Barta's bound for the Heisenberg model on a 12-site fragment of the body-centred cubic lattice

For 12 spins 1/2, H = Σ Sᵢ·Sⱼ over 14 bonds: 1–4, 2–5, 2–6, 3–7, 3–8, 4–5, 4–8, 5–9, 5–10, 6–10, 7–11, 8–9, 8–11, 9–12. Bound the lowest energy E with total Sᶻ = 0, and the step from E to the lowest energy with Sᶻ = 1.

Bounds are rounded outwards (lower ones down, upper ones up) unless marked “about”. Errors and the step's range come from the printed bounds.

Rotating the sublattice {1,5,6,7,8,12} by π about z (Marshall) makes every exchange element −1/2, so E ≥ min Hψ/ψ for any ψ > 0 on the 924 configurations with 6 spins down. By Lieb–Mattis the ground state has spin (6 − 6)/2 = 0, so E is its energy. If a counts antiparallel bonds, ψ = 1 has Hψ/ψ = 3.5 − a. As a is at most 14 and averages 14×2×6×6/(12×11) = 84/11, −10.5 ≤ E ≤ −4.136.

Take ψ = tᵃ with t = 1.34. Exchanging an antiparallel bond's spins adds −½t^(the change in a) to the diagonal energy. The worst configuration at each a:
a | configurations | down spins of the worst | Hψ/ψ
14 | 2 | {2,3,4,9,10,11} | −3.5 − ½(6t⁻² + 4t⁻⁴ + 4t⁻⁵) ≥ −6.254
12 | 20 | {1,2,7,8,9,10} | −2.5 − ½(2 + 2t⁻¹ + 8t⁻²) ≥ −6.474
11 | 24 | {1,2,5,7,8,10} | −2 − ½(t + 2 + t⁻¹ + 3t⁻² + t⁻³ + 2t⁻⁴ + t⁻⁵) ≥ −5.513
10 | 78 | {1,3,5,6,7,9} | −1.5 − ½(2t² + t + 2 + t⁻¹ + 4t⁻²) ≥ −6.453
9 | 144 | {2,3,4,5,10,11} | −1 − ½(t⁵ + 3 + t⁻¹ + 4t⁻²) ≥ −6.148
8 | 214 | {1,2,3,5,7,9} | −0.5 − ½(4t² + 2t + 2) ≥ −6.432
7 | 208 | {2,3,4,5,7,10} | −½(t⁵ + 2t² + t + 3) ≥ −6.126
6 | 140 | {2,3,4,5,8,9} | 0.5 − ½(2t⁴ + 4t²) ≥ −6.316
5 | 72 | {1,2,4,5,8,9} | 1 − ½(t⁴ + 4t²) ≥ −4.204
4 | 18 | {2,3,5,6,7,10} | 1.5 − ½(t⁴ + 2t³ + t²) ≥ −3.416
2 | 4 | {1,2,4,5,6,10} | 2.5 − ½(2t⁵) ≥ −1.821
So E ≥ −6.474. Raising t worsens the row a = 10, and lowering it a = 12. Numerically, those values of a hold 29% and 36% of the true state's weight.

For comparison, H is the sum of the stars of 1, 2 and 4 bonds around {1,5,6,7,8,12}, with the minima −(1 + 2)/4, −(2 + 2)/4 and −(4 + 2)/4, so E ≥ −2×0.75 − 2×1 − 2×1.5 = −6.5.

The eigenvector certifies −5.90837 ≤ E ≤ −5.90836. Barta's and Rayleigh's bounds, each optimized, with parameters counted after symmetry and errors relative to that upper end:
  tᵃ (1 parameter): −6.458 (9.3%) and −5.480 (7.3%)
  a factor per bond (4 parameters): −6.205 (5.0%) and −5.690 (3.7%)
  + pairs at distance 2 (10 parameters): −6.037 (2.2%) and −5.868 (0.68%)
  + all pairs (15 parameters): −6.009 (1.7%) and −5.8989 (0.16%)
Rayleigh's best t is about 1.510, and at its unrounded value Barta's bound is about −9.4.

With 5 spins down, such functions give [−5.57, −5.391]. So by them alone the singlet–triplet gap lies between −5.57 + 5.8989 = 0.3289 and −5.391 + 6.009 = 0.618. That sector's eigenvector certifies [−5.40414, −5.40413], and the two eigenvectors narrow the difference to [0.50422, 0.50424].